An off-centre donor in a flat parabolic dot

The confinement has ω_x = 4 and ω_y = 4. In effective atomic units and without spin, H = ½p² + 8(x − 0.5)² + 8y² − 1/r. Enclose E, the lowest level with odd parity under y → −y, in the 2D continuum.

Bounds, including intermediate ones, are rounded outwards (lower ones down, upper ones up), and each ε up to which W ≥ 0 is proved is rounded down. Gaps and percentages come from the printed numbers.

Expanded, H = H₀ − 1/r with H₀ = ½p² + 8r² − 8x + 2. Its normal modes have Ω = 4 along x; Ω = 4 along y, with one quantum of 4 for the odd parity. So its spectrum in the sector starts at E₀ = 8.

Dropping the harmonic terms leaves the Coulomb level n = 3/2, so E ≥ −2/9. Giving 0.11p² to the attraction puts its level n = 3/2 at −(2/9)/0.22. Then H₀ − 0.11p² starts at 8·√0.78 ≥ 7.065. Together, E ≥ 6.054. From above, the trial function r e^(−λr) with n, abs(m) = 3/2, 1 has ⟨H⟩ = 0.5λ² − (2/3)λ + 2 + 40/λ², and λ = 3.2 gives E ≤ 8.893.

To prove E ≥ ε, show that H − ε has no negative eigenvalue. For a share t of the kinetic energy, write H − ε = [t(p² + λ²)/2 − 1/r] + W. The bracket is diagonal in the Sturmians, which are Coulomb functions with the common exponent λ and ⟨1/r⟩ = 1. Its entries are tλn − 1, with n = radial nodes + |m| + ½, so only the first few are negative. If W ≥ 0, then W ≥ WP(PWP)⁻¹PW for any projector P (Aronszajn), and with P on a few Sturmians that leaves a finite matrix. For one function φ, with w = ⟨s, Wφ⟩ on each Sturmian s, the determinant changes sign, so that one negative eigenvalue is lifted, if ⟨φ, Wφ⟩ + Σw²/(tλn − 1) < 0. Sturmians left out of a table have w = 0.

Take t = 0.132, λ = 4 and ε = 6.39. Then H₀ − 0.066p² starts at 8·√0.868 ≥ 7.4533. That is at least ε + tλ²/2 = 7.446, so W ≥ 0. For the single Sturmian φ with n, abs(m) = 3/2, 1,
  Wφ = [5.208/r − 12.39 + 8r² − 8x]φ.
The table has each operator's element between s and φ at λ = 1. By scaling, w is their sum with the weights −12.39/4 = −3.0975, 8/4³ = 0.125 and −8/4² = −0.5, plus 5.208 for s = φ.
s (n, abs(m)) | overlap | r² | x | w | tλn − 1 | w²/(tλn − 1)
3/2, 1 | 3/2 | 15/2 | 0 | 1.499 | −0.208 | −10.80
5/2, 1 | −√3/2 | −15√3/2 | 0 | 1.059 | 0.32 | 3.505
5/2, 2 | 0 | 0 | 5√3/4 | −1.083 | 0.32 | 3.665
7/2, 1 | 0 | 15√6/4 | 0 | 1.148 | 0.848 | 1.554
7/2, 2 | 0 | 0 | −√15/4 | 0.4841 | 0.848 | 0.2764
9/2, 1 | 0 | −3√10/4 | 0 | −0.2965 | 1.376 | 0.06389
The last column and ⟨φ, Wφ⟩ = 1.499 add up to −0.24 < 0. That lifts the bracket's only negative entry, so E ≥ 6.39.

A mixture φ = Σ c·s does better, at t = 0.091, λ = 5 and ε = 6.43. Then H₀ − 0.0455p² starts at 8·√0.909 ≥ 7.6273. That covers ε + tλ²/2 = 7.5675. With ⟨X⟩ for ⟨s, Xφ⟩ at λ = 5,
  w = ⟨s, Wφ⟩ = 4.545·n·c − 16.93⟨1⟩ + 8⟨r²⟩ − 8⟨x⟩.
s (n, abs(m)) | c | ⟨1⟩ | ⟨r²⟩ | ⟨x⟩ | w | tλn − 1 | w²/(tλn − 1)
3/2, 1 | 15 | 5.5392 | 1.5235 | 0.29854 | 18.284 | −0.3175 | −1052.9
5/2, 1 | −6 | −5.59808 | −3.35885 | −0.651246 | 4.9397 | 0.1375 | 177.46
5/2, 2 | 3 | 1.72361 | 0.911745 | 2.19904 | −5.3916 | 0.1375 | 211.41
7/2, 1 | 0 | 1.69706 | 3.39330 | 0.650237 | −6.7867 | 0.5925 | 77.737
7/2, 2 | −1 | −1.37082 | −1.55923 | −1.78842 | 9.1340 | 0.5925 | 140.81
7/2, 3 | 0 | 0 | 0 | 0.83231 | −6.6585 | 0.5925 | 74.828
9/2, 1 | 0 | 0 | −1.6649 | −0.31486 | −10.800 | 1.0475 | 111.35
9/2, 2 | 0 | 0.3464102 | 1.288203 | 0.4647580 | 0.72284 | 1.0475 | 0.499
9/2, 3 | 0 | 0 | 0 | −0.57381 | 4.5905 | 1.0475 | 20.117
11/2, 1 | 0 | 0 | 0.32199 | 0.060000 | 2.0959 | 1.5025 | 2.9237
11/2, 2 | 0 | 0 | −0.53510 | 0 | −4.2808 | 1.5025 | 12.197
11/2, 3 | 0 | 0 | 0 | 0.12961 | −1.0369 | 1.5025 | 0.716
13/2, 2 | 0 | 0 | 0.089800 | 0 | 0.71840 | 1.9575 | 0.264
Here Σ cw = 219.3 and the last column sums to −222.6. Their total is negative, so E ≥ 6.43.

Now P takes all Sturmians with n ≤ N. The upper bound is Rayleigh–Ritz's in the same shells, with its own λ, and both are checked in interval arithmetic.
N | functions | λ | t | lower | upper | gap/binding | seconds, given λ
3/2 | 1 | 4 | 0.132 | 6.39 | 9.0 | 1.8 | 0.01
5/2 | 3 | 5 | 0.093 | 6.456 | 7.25 | 0.53 | 0.01
7/2 | 6 | 6 | 0.0686 | 6.485 | 6.74 | 0.17 | 0.01
11/2 | 15 | 6 | 0.06763 | 6.5073 | 6.529 | 0.015 | 0.02
15/2 | 28 | 6 | 0.06755 | 6.50896 | 6.5110 | 0.0014 | 0.03
21/2 | 55 | 6 | 0.06755 | 6.509176 | 6.509233 | 3.8e-5 | 0.05
29/2 | 105 | 12 | 0.01961 | 6.509194 | 6.5092059 | 8.0e-6 | 0.1
41/2 | 210 | 10 | 0.027 | 6.50920576263 | 6.50920576288 | 1.7e-10 | 0.07
The binding energy obeys 1.49079423712 ≤ E₀ − E ≤ 1.49079423737, and relative gaps use its lower end. The earlier lower bounds fall short of the best upper one by 452% (free atom), 31% (shared kinetic energy), 8.0% (one-function projection) and 5.3% (mixture).

Keeping only the lowest angular momenta, at N = 21/2 and the same λ, with t searched afresh:
max abs(m) | its weight in ψ at N = 41/2 (uncertified) | lower | upper
1 | 0.6912 | 6.35 | 8.2
2 | 0.2636 | 6.499 | 6.83
3 | 0.0410 | 6.5086 | 6.554
4 | 0.0039 | 6.50916 | 6.5136
5 | 2.7e-4 | 6.509176 | 6.50953

At N = 21/2 and λ = 6, a small t leaves more Sturmians with tλn < 1, and a large t makes W ≥ 0 fail sooner:
t | 1/(tλ) | W ≥ 0 is proved up to ε = | lower
0.007 | 23.8 | 7.845 | none found
0.02 | 8.33 | 7.559 | 6.5032
0.04 | 4.17 | 7.118 | 6.5079
0.06755 | 2.47 | 6.509176 | 6.509176
0.13 | 1.28 | 5.121 | 5.12

The best Ritz function's moments (uncertified), with the first trial's in brackets, are ⟨1/r⟩ ≈ 1.57 (2.13), ⟨x²⟩ ≈ 0.305 (0.122), ⟨y²⟩ ≈ 0.346 (0.366) and ⟨x⟩ ≈ 0.427 (0).

Other levels, bounded the same way:
sector | level | lower | upper | level − E ≥ | ≤
even in y | 1 | 0.7947 | 0.7951 | −5.7146 | −5.7141

Varying the offset, which leaves E₀ the same:
offset | binding at least | at most
0.05 | 1.8379 | 1.8380
0.3 | 1.7011 | 1.7012
0.5 | 1.4907 | 1.4908
0.65 | 1.3126 | 1.3127